Bounding an observable with 2-RDM conditions: 8 electrons in 7 orbitals of selenoformaldehyde with the three bonds at C in one plane

Selenoformaldehyde (CH₂Se, SMILES C=[Se]), with the three bonds at C in one plane. Its heavy atoms lie in the xy plane. Bond lengths in Å: C–Se 1.74; C–H3 1.08. We keep 8 electrons in 7 localized RHF/def2-SVP orbitals, and freeze the other 34. Filled in the mean field: 1 = σ(C–Se), 2 = σ(C–H3), 3 = π(C–Se), 4 = pz(Se). Empty: 5 = π*(C–Se), 6 = σ*(C–Se), 7 = σ*(C–H3).

H = Σ h_pq E_pq + ½ Σ (pq|rs)(E_pq E_rs − δ_qr E_ps), where E_pq = a_p†a_q + b_p†b_q, and a and b annihilate up and down electrons. Our bounds are for this finite model, defined by these rounded integrals, with h_pq = h_qp, (pq|rs) = (qp|rs) = (rs|pq) and all others zero. Repulsion integrals under 12 were replaced by their mean field. All energies are in millihartree.
h11 = −3733, h22 = −3311, h33 = −2848, h44 = −2565, h55 = −2795, h66 = −2678, h77 = −2409, h12 = −144, h14 = 30, h16 = −224, h17 = −55, h24 = 61, h26 = −73, h27 = −337, h35 = −248, h47 = 65, h67 = −49
(11|11) = 648, (11|22) = 394, (11|33) = 426, (11|44) = 363, (11|55) = 434, (11|66) = 521, (11|77) = 399, (22|22) = 712, (22|33) = 324, (22|44) = 228, (22|55) = 398, (22|66) = 362, (22|77) = 641, (33|33) = 378, (33|44) = 329, (33|55) = 381, (33|66) = 386, (33|77) = 319, (44|44) = 423, (44|55) = 307, (44|66) = 357, (44|77) = 228, (55|55) = 430, (55|66) = 406, (55|77) = 390, (66|66) = 474, (66|77) = 365, (77|77) = 634
(12|12) = 14, (13|13) = 48, (14|14) = 22, (15|15) = 21, (16|16) = 116, (17|17) = 18, (23|23) = 14, (25|25) = 28, (26|26) = 16, (27|27) = 152, (34|34) = 15, (35|35) = 115, (36|36) = 22, (46|46) = 21, (56|56) = 28, (57|57) = 20, (67|67) = 18
(11|12) = 13, (11|16) = 76, (11|24) = −15, (11|26) = 21, (11|27) = 93, (11|35) = 59, (11|47) = −12, (22|12) = 18, (22|14) = −15, (22|16) = 105, (22|17) = 28, (22|24) = 13, (22|35) = 129, (22|47) = −29, (33|16) = 17, (33|27) = 57, (33|35) = 13, (44|16) = −50, (44|26) = 15, (44|27) = 26, (44|35) = −59, (44|47) = 16, (55|16) = 62, (55|27) = 87, (55|35) = 66, (66|16) = 51, (66|26) = 15, (66|27) = 84, (66|35) = 32, (77|16) = 108, (77|17) = 20, (77|35) = 122, (77|47) = −30
(12|17) = 13, (12|26) = 12, (12|67) = 12, (13|15) = 15, (13|25) = 15, (13|56) = 31, (14|46) = −18, (15|36) = 17, (15|56) = 13, (16|27) = 43, (16|35) = 88, (16|47) = −13, (17|67) = 16, (23|25) = 19, (23|57) = 14, (25|37) = 13, (25|57) = 21, (26|67) = 13, (27|35) = 40, (34|45) = −12, (35|47) = −15, (37|57) = 12

We want two-sided bounds on A = E74, the one-electron density matrix element between pz(Se) and σ*(C–H3), in the lowest singlet. Which conditions matter for it? The variational 2-RDM (two-electron reduced density matrix) lower bound, or bootstrap, is a semidefinite program. Its unknowns are the one- and two-body moments (expectation values), and it minimizes ⟨H⟩ under conditions that the true state meets. The moments that it finds, the minimizer, need not be those of any state. They can be taken real, and averaged over spin rotations and the changes of orbitals' signs that leave H unchanged. We start with the sum rules ⟨N⟩ = 8, ⟨E_pq N⟩ = 8⟨E_pq⟩ and ⟨S²⟩ = 0, and with ⟨O†O⟩ ≥ 0 for every O that removes two electrons (the P condition), adds two (Q) or moves one (G). To bound A, we minimize ⟨A⟩ or ⟨−A⟩ instead, with the ceiling ⟨H⟩ ≤ −14793.01, which is just above the energy of multireference CISD (up to two electrons moved from 2222000, 2202200 or 1212110). We build several such CI states with the help of the exact eigenvector, and pick one with a small error. At each step we try further conditions, going on to larger ones, up to a limit, if none gains much. We shortlist them by their results, and from that list keep the cheapest that narrows the range at least two thirds as much as the best. Tables also give the gain in the energy bound.

For orbital 1, say, α1 = a1†a1, β1 = b1†b1, α1′ = 1 − α1, n1 = E11, m1 = 2 − n1, S1 is its spin, and z1, s1 and d1 project on zero, single and double occupation. A configuration lists the number of electrons in each orbital. We compare with a trial state, here the lowest singlet eigenvector, at −14793.273. Its main configurations, with their weights rounded down, are 2222000 92.4%, 2202200 4.3%, 1212110 1.0%, 2022002 0.66%, 2212100 0.36%, 0222020 0.34%. Numbers are computed in floating point unless they are called proved. Proved bounds are rounded outwards. Unproved energies and gains can be off by 1 in their last digit, as we round them so that they add up. Working uses the printed numbers, an expectation value given without working uses the unrounded moments, and a 0 may be a small number rounded.

The trial state has ⟨A⟩ = −0.0057. Adding λA to H, made Hermitian, would change its energy by λ⟨A⟩ − ½χλ² to second order, with χ = 1.46 per hartree. So actual states with a small extra energy g can shift ⟨A⟩ by about √(2χg). P, Q and G bound the energy by −14799.994, which is g = 6.984 below the ceiling, and that suggests a range of ±0.1428. Diagonalizing H + λA for all λ shows that actual singlet states within that g shift it by −0.1422 and +0.1428 at most.

Step 1. The range is −0.1572 to 0.1337, a width of 0.2909. We always look at the end that is further from the trial state's value. Here that is the lower end, the minimizer of ⟨A⟩. We show a few of the moments, rounded, in units of 10⁻⁴. We mostly pick ones that differ a lot from the trial state's, or that A or a test below depends on.
moment | meaning | trial state | minimizer
m4 | holes in pz(Se) | 14 | 272
n5n6 | electrons in π*(C–Se) times electrons in σ*(C–Se) | 138 | 318
S4·S7 | spin correlation of pz(Se) and σ*(C–H3) | −4 | −103
S5·S6 | spin correlation of π*(C–Se) and σ*(C–Se) | −49 | −104
E53 | an electron from π(C–Se) to π*(C–Se) | 650 | 437
E74 | an electron from pz(Se) to σ*(C–H3) | −57 | −1572
E74E35 | electrons from pz(Se) to σ*(C–H3) and from π*(C–Se) to π(C–Se) | −101 | −393
Against the trial state, the minimizer changes the terms of H that move no electrons by +18.96. Among the others, it saves most on moving an electron from π(C–Se) to π*(C–Se) (−2.76), then two electrons from σ(C–Se) and π(C–Se) to π*(C–Se) and σ*(C–Se) (−2.65), then a pair from σ(C–H3) to σ*(C–H3) (−2.50).
With K = n5 + n6 + n7 electrons excited, ⟨K(K − 1)⟩/⟨K⟩ would be 1 for double excitations alone. It is 1.04 in the trial state and 1.50 in the minimizer, whose excitations come in larger bunches.

In the first two steps we search separately for broken equations ⟨[H, E_pq]⟩ = 0, and may reserve a numbered test for one of them, even if other kinds of test promise more. To find the other numbered tests, we scan thousands of simple inequalities at the minimizer, and pick a few that it breaks, favouring short ones with a large estimated gain. For contrast, we sometimes add one that it meets.

(1) An eigenstate's energy doesn't change to first order when pz(Se) is rotated into σ*(C–H3), so ⟨[H, E74]⟩ = 0. We write out the commutator's largest terms, with the moments as plain numbers, and add the others last.
⟨[H, E74]⟩ = ⟨706 E74 + 181 E53E74 + 158 E61E74 + 181 E74E35 − 60 E53 + 152 E42E72 − 52 E61 + …⟩ = 706(−0.1572) + 181(0.1072) + 158(0.0673) + 181(−0.0393) − 60(0.0437) + 152(−0.0148) − 52(−0.0399) + (−4.5) ≈ −95.36, which is impossible.

(2) The spin of σ*(C–Se) can't pair fully with σ(C–Se) and π*(C–Se) at once. They have spin j ≤ 1, and its product with a spin ½ is at least −(j + 1)/2. So S6·(S1 + S5) ≥ −s6.
⟨s6 + S1·S6 + S5·S6⟩ = 144 + (−83) + (−104) = −43, which is impossible. The trial state gives 6.4.

(3) X = α1′ + β5 − α6 takes integer values, so X(X − 1) ≥ 0.
⟨½X(X − 1)⟩ = ⟨α6 + α1′β5 − α1′α6 − β5α6⟩ = 143 + 74 − 119 − 114 = −16, which is impossible. The trial state gives 9.7.

(4) Let T = S1 + S2 + S3, the spin of σ(C–Se), σ(C–H3) and π(C–Se), and X = s3 − s1 − s2. If just 3 is singly occupied, X = 1 and a spin is left over, so T² ≥ ¾. Otherwise X ≤ 0. So T² ≥ ¾X.
⟨T² − ¾X⟩ = ⟨(3/2) s1 + (3/2) s2 + 2 S1·S2 + 2 S1·S3 + 2 S2·S3⟩ = (3/2)(145) + (3/2)(16) + 2(−7) + 2(−81) + 2(−12) = 41.5, so it holds. The trial state gives 118.

Erdahl's T1 condition is ⟨O†O + OO†⟩ ≥ 0 for any sum O of products of three annihilators. The three-body terms cancel. T2 is like T1, but for products of a creator followed by two annihilators. T2′ extends T2 by letting each of its two squares add its own single annihilators, on any of the same orbitals, to O. Braces limit O to some orbitals. Three sets in braces give the orbitals for each of O's three factors. Doublet or quartet limits O to that spin. The Brillouin conditions are ⟨[H, E_pq]⟩ = 0, which holds in any eigenstate. The stability condition is ⟨[O†, [H, O]]⟩ ≥ 0 for every combination O of the E_pq, which keeps N and S and so can't lower the energy.
A condition's cost is its number of Lagrange multipliers: one for an equation or inequality, and r(r + 1)/2 for each spin block with r rows, which makes 3724 for P, Q and G.
To search for good orbitals for a type of condition, we estimate the gains of many choices for the end that we look at, solve with up to three of the most promising, and list the best for that end. Other candidates may just take the orbitals of a numbered test. In all we solve with 18 conditions, and list 10.
condition | cost | energy gain | least ⟨A⟩ | greatest ⟨A⟩ | width
(2) alone | 1 | 0.308 | −0.1548 | 0.1304 | 0.2852
(3) alone | 1 | 0.038 | −0.1568 | 0.1333 | 0.2901
(1) alone | 1 | 0.000 | −0.0637 | 0.0439 | 0.1076
Brillouin conditions | 21 | 0.000 | −0.0590 | 0.0409 | 0.0999
(4) for every choice of orbitals | 105 | 0.038 | −0.1572 | 0.1337 | 0.2909
quartet T2 on {2,3,7}†{2,5,7}{3,5,7} | 171 | 1.050 | −0.1509 | 0.1270 | 0.2779
T1 on {2,4,5,7} | 220 | 0.570 | −0.1490 | 0.1290 | 0.2780
T2′ on {2,3}†{2,4}{2,5,7} | 583 | 0.844 | −0.1440 | 0.1274 | 0.2714
T2 on {2,3,5,7}†{2}{3,4,5,7} | 664 | 0.820 | −0.1479 | 0.1260 | 0.2739
stability condition | 1225 | 0.000 | −0.1572 | 0.1337 | 0.2909
The Brillouin conditions close 0% of the energy gap, but 66% of the range. We keep (1) alone.

Step 2. We look at the lower end, the minimizer of ⟨A⟩.
moment | meaning | trial state | minimizer
d7 | σ*(C–H3) doubly occupied | 74 | 123
m4 | holes in pz(Se) | 14 | 302
E53 | an electron from π(C–Se) to π*(C–Se) | 650 | 70
E74 | an electron from pz(Se) to σ*(C–H3) | −57 | −637
E72² | a pair from σ(C–H3) to σ*(C–H3) | −1691 | −2009
⟨K(K − 1)⟩/⟨K⟩ is 1.77, against 1.04 in the trial state.

(5) An eigenstate's energy doesn't change to first order when π(C–Se) is rotated into π*(C–Se), so ⟨[H, E53]⟩ = 0.
⟨[H, E53]⟩ = ⟨53 E53² + 304 E61 + 65 n5 + 45 E61E53 + 232 n7 − 239 m2 − 132 d5 + …⟩ = 53(−0.3838) + 304(−0.0474) + 65(0.1245) + 45(−0.1777) + 232(0.0317) − 239(0.0273) − 132(0.0472) + 12.97 ≈ −27.09, which is impossible.

(6) W = 2 S4·S7 + S5·S7 vanishes unless σ*(C–H3) has an unpaired electron. If only orbital 4 has one too, W ≥ −3/2, and if only 5 has, W ≥ −¾. If both have, W is ¾ in the quartet and −¾ ± ½√3 in the doublets. So, rounding down, W ≥ −(13/8) s7.
⟨(13/8) s7 + 2 S4·S7 + S5·S7⟩ = (13/8)(71) + 2(−64) + (−29) ≈ −42, which is impossible. The trial state gives 41.

We can ask that a few orbitals have a positive reduced density matrix, with only the electron numbers and spins that the other orbitals can complete. Its higher moments are new unknowns, shared with any other condition on those orbitals. Three-positivity is ⟨O†O⟩ ≥ 0 for every O with terms of degree one and three, with the three-body moments as new unknowns.
We solve with 15 conditions, and list 8.
condition | cost | energy gain | least ⟨A⟩ | greatest ⟨A⟩ | width
(5) alone | 1 | 0.000 | −0.0612 | 0.0434 | 0.1046
Brillouin conditions | 21 | 0.000 | −0.0590 | 0.0409 | 0.0999
density matrix of {4,5,7} | 105 | 0.067 | −0.0625 | 0.0429 | 0.1054
(6) for every choice of orbitals | 210 | 0.293 | −0.0627 | 0.0431 | 0.1058
T2′ on {2,3,7}†{2,4}{5,7} | 673 | 0.909 | −0.0564 | 0.0412 | 0.0976
T1 on {2,3,4,5,7} | 875 | 1.944 | −0.0500 | 0.0358 | 0.0858
density matrix of {2,4,5,7} | 902 | 1.281 | −0.0496 | 0.0362 | 0.0858
three-positivity on {2,4,7} | 1094 | 0.193 | −0.0550 | 0.0413 | 0.0963
The Brillouin conditions close 0% of the energy gap, and 7% of the range. We keep T1 on {2,3,4,5,7}.

Step 3. We look at the lower end, the minimizer of ⟨A⟩.
moment | meaning | trial state | minimizer
m4 | holes in pz(Se) | 14 | 223
m1n7 | holes in σ(C–Se) times electrons in σ*(C–H3) | 21 | 182
S1·S5 | spin correlation of σ(C–Se) and π*(C–Se) | 27 | 50
E74 | an electron from pz(Se) to σ*(C–H3) | −57 | −500
E53E74 | electrons from π(C–Se) to π*(C–Se) and from pz(Se) to σ*(C–H3) | 349 | 1327
⟨K(K − 1)⟩/⟨K⟩ is 1.50, against 1.04 in the trial state.

(7) X = β3′ + α6 + β7 − α1′ − α2′ takes integer values, so X(X − 1) ≥ 0.
⟨½X(X − 1)⟩ = ⟨α1′ + α2′ + α1′α2′ − α1′β3′ − α1′α6 − α1′β7 − α2′β3′ − α2′α6 − α2′β7 + β3′α6 + β3′β7 + α6β7⟩ = 135 + 117 + 26 − 66 − 126 − 52 − 36 − 40 − 96 + 55 + 27 + 48 = −8, which is impossible. The trial state gives 16.2.

(8) The spin of π*(C–Se) can couple to σ(C–Se) only while that holds one electron, and S1·S5 is −¾ in a singlet and ¼ in a triplet. So S1·S5 ≤ ¼ s1.
⟨¼ s1 − S1·S5⟩ = ¼(162) − 50 = −9.5, which is impossible. The trial state gives 5.6.

We solve with 25 conditions, and list 10. From a long list like this one we also drop some at random, but never the best of all for that end.
condition | cost | energy gain | least ⟨A⟩ | greatest ⟨A⟩ | width
(7) alone | 1 | 0.058 | −0.0498 | 0.0356 | 0.0854
(8) alone | 1 | 0.081 | −0.0499 | 0.0354 | 0.0853
density matrix of {1,5} | 15 | 0.081 | −0.0499 | 0.0354 | 0.0853
Brillouin conditions | 21 | 0.007 | −0.0457 | 0.0330 | 0.0787
T1 on {1,2,4,6,7} | 875 | 1.111 | −0.0432 | 0.0290 | 0.0722
quartet T2 on {1,2,4,6,7} | 1275 | 0.421 | −0.0456 | 0.0323 | 0.0779
T1 on {2,6,7}{1,2,5,6}{4,5,6,7} | 1675 | 1.069 | −0.0437 | 0.0292 | 0.0729
T1 on {1,2,4,5,6,7} | 2695 | 1.501 | −0.0414 | 0.0267 | 0.0681
T2′ on {1,2,4,6,7}†{1,6,7}{2,6,7} | 3705 | 1.138 | −0.0439 | 0.0289 | 0.0728
T1 on {1,6,7}{1,2,4,5}{2,3,4,5,6,7} | 3951 | 2.043 | −0.0398 | 0.0242 | 0.0640
We keep T1 on {1,2,4,5,6,7}.

Step 4. We look at the lower end, the minimizer of ⟨A⟩.
moment | meaning | trial state | minimizer
m4 | holes in pz(Se) | 14 | 146
z1 | σ(C–Se) empty | 41 | 53
S4·S7 | spin correlation of pz(Se) and σ*(C–H3) | −4 | −45
E74 | an electron from pz(Se) to σ*(C–H3) | −57 | −414
E53E74 | electrons from π(C–Se) to π*(C–Se) and from pz(Se) to σ*(C–H3) | 349 | 1228
⟨K(K − 1)⟩/⟨K⟩ is 1.30, against 1.04 in the trial state.

(9) This tests the amplitude for moving two electrons from π(C–Se) to σ(C–Se) and σ*(C–Se) with the T2 operators u = b1†a1a3, v = b6†a3a6 and w = b3†a1a6, writing (u,v) for ⟨u†v + vu†⟩.
(u,u) = ⟨α1β1′α3 + α1′β1α3′⟩ = ⟨β1′ − α1′β1′ + α1′α3′ − β1′α3′⟩ = 123 − 53 + 20 − 58 = 32
(v,v) = ⟨α3α6β6′ + α3′α6′β6⟩ = ⟨α6 − α3′α6 + α3′β6 − α6β6⟩ = 144 − 37 + 60 − 77 = 90
(w,w) = ⟨α1β3′α6 + α1′β3α6′⟩ = ⟨α1′ − α1′β3′ − α1′α6 + β3′α6⟩ = 123 − 58 − 118 + 60 = 7
(u,v) = ⟨a1†b6†b1a6⟩ = 56
(u,w) = ⟨−a6†b1†b3a3⟩ = 13
(v,w) = ⟨−a1†b6†b3a3⟩ = 13
For O = 5u − 3v − 2w, (O,O) = 25(32) + 9(90) + 4(7) − 30(56) − 20(13) + 12(13) = −146, which is impossible. The trial state gives 68.

We solve with 22 conditions, and list 10.
condition | cost | energy gain | least ⟨A⟩ | greatest ⟨A⟩ | width
(9) alone | 1 | 0.145 | −0.0412 | 0.0262 | 0.0674
Brillouin conditions | 21 | 0.007 | −0.0379 | 0.0242 | 0.0621
T2 on {1,3,6} | 423 | 0.337 | −0.0412 | 0.0258 | 0.0670
density matrix of {1,3,5,6} | 902 | 1.005 | −0.0387 | 0.0223 | 0.0610
T2 on {1,3,5,6} | 2380 | 0.864 | −0.0399 | 0.0237 | 0.0636
T1 on {1,2,3,5,6,7} | 2695 | 0.884 | −0.0391 | 0.0224 | 0.0615
T2′ on {1,3,5,6} | 2928 | 0.891 | −0.0398 | 0.0232 | 0.0630
T2 on {1,3,5,6}†{1,3,5,6,7}{1,3,5,6,7} | 5870 | 0.898 | −0.0397 | 0.0234 | 0.0631
all of T1 | 6958 | 1.413 | −0.0349 | 0.0183 | 0.0532
T2 on {1,2,3,5,6}†{3,5,6,7}{1,2,3,5,6,7} | 15365 | 1.584 | −0.0368 | 0.0182 | 0.0550
We keep all of T1.

Step 5. We look at the lower end, the minimizer of ⟨A⟩. The unit is now 10⁻⁵.
moment | meaning | trial state | minimizer
d6 | σ*(C–Se) doubly occupied | 478 | 666
m4 | holes in pz(Se) | 139 | 1215
S4·S7 | spin correlation of pz(Se) and σ*(C–H3) | −38 | −382
E74 | an electron from pz(Se) to σ*(C–H3) | −571 | −3489
E53E74 | electrons from π(C–Se) to π*(C–Se) and from pz(Se) to σ*(C–H3) | 3491 | 11557
⟨K(K − 1)⟩/⟨K⟩ is 1.25, against 1.04 in the trial state.

(10) This tests the spins and occupations of σ(C–Se), π*(C–Se) and σ*(C–Se) with the T2 operators u = b6†a5a6, v = b1†a1a5 and w = b1†a1a3.
(u,u) = ⟨α5α6β6′ + α5′α6′β6⟩ = ⟨β6 + α5α6 − α5β6 − α6β6⟩ = 1336 + 282 − 684 − 666 = 268
(v,v) = ⟨α1β1′α5 + α1′β1α5′⟩ = ⟨α1′ − α1′β1′ − α1′α5 + β1′α5⟩ = 1168 − 473 − 305 + 526 = 916
(w,w) = ⟨α1β1′α3 + α1′β1α3′⟩ = ⟨β1′ − α1′β1′ + α1′α3′ − β1′α3′⟩ = 1168 − 473 + 137 − 534 = 298
(u,v) = ⟨a1†b6†b1a6⟩ = 531
(u,w) = 0
(v,w) = ⟨−a5†a3α1′ + a5†a3β1′⟩ = −(−12) + 76 = 88
For O = 5u − 3v + w, (O,O) = 25(268) + 9(916) + 298 − 30(531) + 10(0) − 6(88) = −1216, which is impossible. The trial state gives 587.

We solve with 11 conditions, and list 6.
condition | cost | energy gain | least ⟨A⟩ | greatest ⟨A⟩ | width
Brillouin conditions | 21 | 0.000 | −0.0322 | 0.0164 | 0.0486
T1 on {1,2,3,4,5} | 875 | 0.000 | −0.0349 | 0.0183 | 0.0532
density matrix of {1,3,5,6} | 902 | 0.348 | −0.0333 | 0.0169 | 0.0502
three-positivity on {1,3,6} | 1094 | 0.123 | −0.0346 | 0.0180 | 0.0526
density matrices of {1,3,5,6} and {1,4,5,6} | 1804 | 0.387 | −0.0325 | 0.0159 | 0.0484
quartet T2 on {1,3,4,5,6,7}†{1,3,4,5,6,7}{2,3,4,5,6,7} | 8001 | 0.574 | −0.0311 | 0.0140 | 0.0451
We keep quartet T2 on {1,3,4,5,6,7}†{1,3,4,5,6,7}{2,3,4,5,6,7}.

Step 6. We look at the lower end, the minimizer of ⟨A⟩. The unit is now 10⁻⁴.
moment | meaning | trial state | minimizer
m4 | holes in pz(Se) | 14 | 95
S4·S7 | spin correlation of pz(Se) and σ*(C–H3) | −4 | −32
E74 | an electron from pz(Se) to σ*(C–H3) | −57 | −311
E53E74 | electrons from π(C–Se) to π*(C–Se) and from pz(Se) to σ*(C–H3) | 349 | 1094
E61E74 | electrons from σ(C–Se) to σ*(C–Se) and from pz(Se) to σ*(C–H3) | 245 | 563

A triangle inequality says that the probabilities of an occupation pattern on three spin orbitals and of its opposite have a nonnegative sum.
We solve with 15 conditions, and list 9.
condition | cost | energy gain | least ⟨A⟩ | greatest ⟨A⟩ | width
Brillouin conditions | 21 | 0.000 | −0.0287 | 0.0123 | 0.0410
all triangle inequalities | 728 | 0.000 | −0.0311 | 0.0140 | 0.0451
density matrix of {1,2,4,7} | 902 | 0.010 | −0.0304 | 0.0140 | 0.0444
three-positivity on {1,2,3} | 1094 | 0.000 | −0.0311 | 0.0140 | 0.0451
stability condition | 1225 | 0.000 | −0.0311 | 0.0140 | 0.0451
quartet T2 on {2,3,4,5,6,7} | 4095 | 0.003 | −0.0310 | 0.0140 | 0.0450
three-positivity on {1,2,4,7} | 5732 | 0.001 | −0.0308 | 0.0140 | 0.0448
T2′ on {2,3,4,5,7} | 10455 | 0.036 | −0.0299 | 0.0138 | 0.0437
T2′ on {2,3,4,5,7}†{2,5,6}{2,3,4,6,7} | 11983 | 0.000 | −0.0303 | 0.0140 | 0.0443
We keep the Brillouin conditions.

For comparison, we add whole conditions to P, Q and G in place of ours.
condition | cost | energy gap | width | width with the Brillouin conditions too
all of T1 | 6958 | 1.863 | 0.1591 | 0.0486
all of T2′ | 74781 | 0.176 | 0.0717 | 0.0192

For the conditions that we kept, the Lagrange multipliers write A and −A as constants plus terms with nonnegative expectation values (sum-of-squares certificates, too long to print). Rounding them and the trial state, checking in exact arithmetic and rounding the result outwards proves −0.0288 ≤ ⟨A⟩ ≤ 0.0123.